Three charges: finding a lower bound with a short, complete proof

Particles 1 and 2 move with masses 1 and 10 and charges −1 and −1, around a fixed particle 3 of charge 1.5. The distances of 1 and 2 from 3 are a and b, and from each other u. Throughout, ∇² stands for Σ∇ᵢ²/mᵢ and ∇f·∇g for Σ∇ᵢf·∇ᵢg/mᵢ, summed over the moving particles. E is the ground-state energy. In units with ħ = 1, in which the Coulomb energy of unit charges at unit distance is 1,
  H = −∇²/2 + V, with V = −3/(2a) − 3/(2b) + 1/u.
A large variational calculation gives a computed E, which guides the searches but is not used in the proofs. The task is to prove a lower bound without a basis set, and to find an upper bound.

The configurations are |a − b| ≤ u ≤ a + b. The cosines of the triangle's angles at 1, 2 and 3 are c₁ = (a² + u² − b²)/(2au), c₂ = (b² + u² − a²)/(2bu) and c = (a² + b² − u²)/(2ab). The lowest state is unique and has no nodes, so it is a function of a, b and u. With Δ = ∇²,
  |∇a|² = 1, |∇b|² = 1/10, |∇u|² = 11/10, ∇a·∇b = 0, ∇a·∇u = c₁, ∇b·∇u = c₂/10, Δa = 2/a, Δb = 1/(5b), Δu = 11/(5u).

The local energy of φ = exp(−S) is
  W = Hφ/φ = V + ΔS/2 − |∇S|²/2.
For any state ψ of this form, integration by parts gives ⟨ψ|H − W|ψ⟩ = ∫|∇ψ − ψ∇φ/φ|²/2 ≥ 0, so E ≥ inf W (Barta's inequality). Here S must be finite inside the region. It may have cusps, but no kink across a surface, which would add a delta function to W. To be checked by hand, the proof must be short, so allow at most 60 terms in the numerator of W minus a constant, as one fraction in a, b and u. Limits are for ε → 0⁺. Proved bounds are rounded outwards.

A beam search adds simple terms to S one at a time, within that limit, with constants sized from the variational calculation. At each step it keeps up to three forms of S, judged by their gap to the computed E and the length of the numerator, and in all it tries about 140. The steps below retrace the start of the winning form, and show in hindsight that all but the last fall short of the final bound. Each new term is compared with others that are picked afterwards, from those that do clearly worse, or from the best few of those that are too long for the search.

Start with S = αa + βb, for which
  W = (2α − 3)/(2a) + (β − 15)/(10b) + 1/u − α²/2 − β²/20.
A search over simple configurations finds a few that bound inf W from above.
  At a = ε, b = 1/ε, u = 1/ε + ε (particle 1 at 3, particle 2 far away, in line on opposite sides of 3), εW tends to C₁ = α − 3/2, which must not be negative.
  At a = 1/ε, b = ε, u = 1/ε + ε (particle 2 at 3, particle 1 far away, in line on opposite sides of 3), εW tends to C₂ = β/10 − 3/2, which must not be negative.
  At a = 1/ε, b = 2/ε, u = 1/ε (both far away, in line on the same side of 3), W tends to W₁ = −α²/2 − β²/20.
So inf W ≤ W₁ + 3C₁/2 + 13C₂ = −α²/2 − β²/20 + 3α/2 + 13β/10 − 87/4 = −487/40 − (2α − 3)²/8 − (β − 13)²/20. Whatever the coefficients, that is at most −12.17.

Some candidates for a term γf, with all the coefficients optimized (computed):
  f | terms in the numerator | best γ | inf W
  ab/(a + b) | 16 | 0.98 | −11.71
  (b − u)/(3 + b + u) | 62 | no gain (meaning under about 1% of what is left to gain)
  (a − b)/(2 + a + b) | 40 | no gain
  (a − b)²/(2 + a + b)² | 70 | no gain
Another candidate within the limit, ab/(a + b + u), does better at this step. But the winning form has f = ab/(a + b), for which Δf = (a⁴ + 10b⁴)/(5ab(a + b)³), so that S = αa + βb + γab/(a + b).
The winning form has one more term, ln(2 + a), which raises inf W to about −11.48 (computed). But no short proof is found beyond this step, so stop here.
This step's optimum has α ≈ 0.963, β ≈ 14.0 and γ ≈ 0.976. To leave room to round the coefficients, aim for E ≥ −11.75. No short proof of that is found, so settle for E ≥ −11.8.

Round the coefficients to fractions one at a time, optimizing the rest again. Repeat with larger denominators, and keep the shortest proof found. With S = a + 57b/4 + 3ab/(4(a + b)),
  ∂S/∂a = 1 + 3b/(4(a + b)) − 3ab/(4(a + b)²) = (4a² + 8ab + 7b²)/(4(a + b)²)
  ∂S/∂b = 57/4 + 3a/(4(a + b)) − 3ab/(4(a + b)²) = 3(20a² + 38ab + 19b²)/(4(a + b)²)
  ∂S/∂u = 0
  ΔS = 2/a + 57/(20b) + 3a/(20b(a + b)) + 3b/(2a(a + b)) − 3a/(10(a + b)²) − 3b/(a + b)² + 33ab/(20(a + b)³)
Multiply W + 11.8 by D = 320abu(a + b)⁴, which is positive, one part at a time:
  D(V + 11.8) = 320a⁵b − 480a⁵u + 1280a⁴b² − 2400a⁴bu + 1920a³b³ − 4800a³b²u + 1280a²b⁴ − 4800a²b³u + 320ab⁵ − 2400ab⁴u − 480b⁵u + 3776a⁵bu + 15104a⁴b²u + 22656a³b³u + 15104a²b⁴u + 3776ab⁵u
  DΔS/2 = 480a⁵u + 2168a⁴bu + 4016a³b²u + 3744a²b³u + 1976ab⁴u + 560b⁵u
  D|∇S|²/2 = 10abu(4a² + 8ab + 7b²)² + 9abu(20a² + 38ab + 19b²)²
    = 3760a⁵bu + 14320a⁴b²u + 21036a³b³u + 14116a²b⁴u + 3739ab⁵u
  N = D(W + 11.8) = 320a⁵b + 1280a⁴b² − 232a⁴bu + 1920a³b³ − 784a³b²u + 1280a²b⁴ − 1056a²b³u + 320ab⁵ − 424ab⁴u + 80b⁵u + 16a⁵bu + 784a⁴b²u + 1620a³b³u + 988a²b⁴u + 37ab⁵u
Take out squares, and factors that can't be negative in any configuration:
  N = b²(4b − 5a)²(9a² + 10ab + 10bu)/2 + ab(232a³ + 784a²b + 1181ab² + 224b³)(a + b − u) + 88a⁵b + 303a⁴b²/2 + 10a³b³ + 3a²b⁴ + 16ab⁵ + 16a⁵bu + 784a⁴b²u + 1620a³b³u + 988a²b⁴u + 37ab⁵u
In the final forms, every term is a product of squares and of factors that are nonnegative in the allowed ranges, so W ≥ −11.8 everywhere, and E ≥ −11.8.

For an upper bound, try ψ = P exp(−S), with S = αa + βb + γu and P a polynomial. With the parameters optimized (computed), a constant polynomial gives −11.376. Add up to three more terms, one at a time, for as long as each closes at least 5% of the gap to the computed E and leaves the working short.
For the first of them, eight candidates are tried. The best, (a − b)², would give −11.376, which gains too little, so it is not kept.

Take S = 5a/9 + 15b − u/19 and P = 1. By the variational principle E ≤ ⟨W⟩, where ⟨X⟩ is the mean of X with weight exp(−2S). Here
  W = V + ΔS/2 − |∇S|²/2 = −17/(18a) + 179/(190u) − 3335183/292410 + 5c₁/171 + 3c₂/38
Put a = q + v, b = q + w and u = v + w. The volume element is proportional to (q + v)(q + w)(v + w), with q from 0 to ∞, v from 0 to ∞ and w from 0 to ∞. Every integrand is then a polynomial times an exponential, and ∫qⁿ exp(−kq) = n!/kⁿ⁺¹. This gives ⟨1/a⟩ ≈ 0.5030, ⟨1/u⟩ ≈ 0.5018, ⟨c₁⟩ ≈ 0.9979 and ⟨c₂⟩ ≈ 0.03696.
With the exact means, ⟨W⟩ ≈ −11.3761, which proves E ≤ −11.376.

Together, −11.8 ≤ E ≤ −11.376, a window of 0.424. The continuum starts at −11.25, so the state is bound.